He₂³⁺ along a magnetic field of 4.7e7 T

Nuclei of charges 2 and 2 are fixed on the z axis at −0.1 and 0.1, at distances r₁ and r₂ from the electron. In atomic units the nonrelativistic electron has H = ½(p + A)² − 100 − 2/r₁ − 2/r₂, with A = 100(−y, x, 0), so B = 200, and the lowest Landau level is at 0. In the 3D continuum, enclose E, the second level with L_z = 0.

Bounds, including those on constants and percentages, are rounded outwards (lower ones down, upper ones up), as are the least and greatest depths. Gaps and percentages come from the printed numbers.

The Landau level n costs 200n. Let Vₙ(z) be the attraction's element between levels 0 and n. A unit charge at the origin has V₀ = 10·g, with ζ = 10·|z| and g = √π exp(ζ²) erfc ζ. That peaks at √(100π) ≤ 17.8, where (Vₙ/V₀)² = 1/4, 9/64 and 25/256 for n = 1, 2, 3, and falls as 1/|z| − 0.005/|z|³. On n ≥ 1, a computed matrix norm gives 1/r ≤ 1.61n√B, so the attraction uses at most 4·1.61/√200 ≤ 0.46 of those levels' cost. Completing the square on them puts E between the second levels of the 1D wells V₀ (of all the nuclei) and
  W = V₀ + Y/0.54,  Y = Σ Vₙχₙ over all n ≥ 1.
Freezing z gives χₙ = Vₙ/(200n), and Schur's test allows the smoothed χₙ = (200n + ½p_z²)⁻¹Vₙ. The table's Y is summed from unrounded Vₙ.
z | axial attraction | V₀ | V₁ | V₂ | frozen Y | smoothed Y
0 | 40.0 | 30.3 | 5.47 | 2.0 | 0.16 | 0.23
0.1 | ∞ | 44.5 | 18.5 | 13 | 2.9 | 1.6
0.125 | 88.9 | 35.5 | 10.9 | 6.5 | 0.78 | 0.65
0.15 | 48.0 | 29.3 | 6.81 | 3.4 | 0.27 | 0.29
0.2 | 26.7 | 21.5 | 3.02 | 1.0 | 0.049 | 0.069
0.3 | 15.0 | 13.9 | 0.873 | 0.15 | 0.0039 | 0.0059
0.6 | 6.86 | 6.75 | 0.0991 | 0.0044 | 4.9e-5 | 5.5e-5
2.1 | 1.91 | 1.91 | 0.00217 | 7.5e-6 | 2.4e-8 | 2.4e-8

The nodes of u″ = −q²u, q² = 2(depth + ε), count the levels below ε. Take ε = −10.13 with the frozen W's greatest depth in each step, and ε = −5.75 with V₀'s least. Start from u(0) = 0, by symmetry, and carry q and u′/u unrounded.
z | greatest | q | final u′/u | least | q | final u′/u
0 to 0.09 | 44.4 | 8.28 | 8.97 | 30.3 | 7.01 | 9.60
0.09 to 0.12 | 49.9 | 8.92 | 5.12 | 37 | 7.91 | 5.94
0.12 to 0.16 | 38.9 | 7.59 | 2.26 | 27.3 | 6.57 | 3.36
0.16 to 0.19 | 27.8 | 5.94 | 1.12 | 22.6 | 5.81 | 2.12
0.19 to 0.23 | 22.9 | 5.05 | 0.0771 | 18.4 | 5.03 | 1.01
0.23 to 0.27 | 18.6 | 4.12 | −0.605 | 15.5 | 4.42 | 0.213
0.27 to 0.33 | 15.7 | 3.34 | −1.33 | 12.5 | 3.67 | −0.603
0.33 to 0.41 | 12.6 | 2.22 | −1.94 | 9.99 | 2.91 | −1.36
0.41 to 0.51 | 10.1 | 0.245i | −2.40 | 7.96 | 2.10 | −2.10
0.51 to 0.7 | 7.99 | 2.07i | −2.87 | 5.76 | 0.141 | −3.50
Beyond 0.7 the depths 5.79 and 0 add a node if u′/u < −2.95 and −3.39. With 0 and 1 nodes in z > 0, −10.13 ≤ E ≤ −5.75.

With fine steps, and χ₁ to χ_N smoothed and used in the trial f(z)(|0⟩ + Σχₙ|n⟩):
N | lower | upper | gap/binding | seconds
0 | −7.98 | −7.77 | 2.7% | 0.4
1 | −7.96 | −7.82 | 1.8% | 0.4
3 | −7.95 | −7.83 | 1.5% | 0.4
10 | −7.939 | −7.841 | 1.2% | 0.5
40 | −7.938 | −7.842 | 1.2% | 0.4
Relative gaps use the electron's binding energy at the best upper bound, 7.842, or about 210 eV. The adiabatic approximation, which keeps V₀ alone, has its level between −7.772 and −7.770. So the fine steps account for a gap of at most 0.026%, and that approximation misses between 0.89% and 2.2% of the binding.

The adiabatic state has ⟨V₀⟩ ≈ 14.5 and √⟨z²⟩ ≈ 0.453 (uncertified), and rms distance from the axis √(2/200) ≈ 0.100.

At spacing R the nuclei repel with 4/R:
R | E from | to | total from | to
0.05 | −6.42 | −6.37 | 73.58 | 73.63
0.1 | −6.73 | −6.67 | 33.27 | 33.33
0.15 | −7.24 | −7.16 | 19.42 | 19.51
0.2 | −7.94 | −7.84 | 12.06 | 12.16
0.3 | −9.63 | −9.47 | 3.70 | 3.87
0.4 | −11.18 | −10.99 | −1.18 | −0.99
0.8 | −13.70 | −13.48 | −8.70 | −8.48
These points don't bracket a minimum. A lone He⁺ with L_z = 0 has its lowest level between −12.13 and −12.04, below every total here.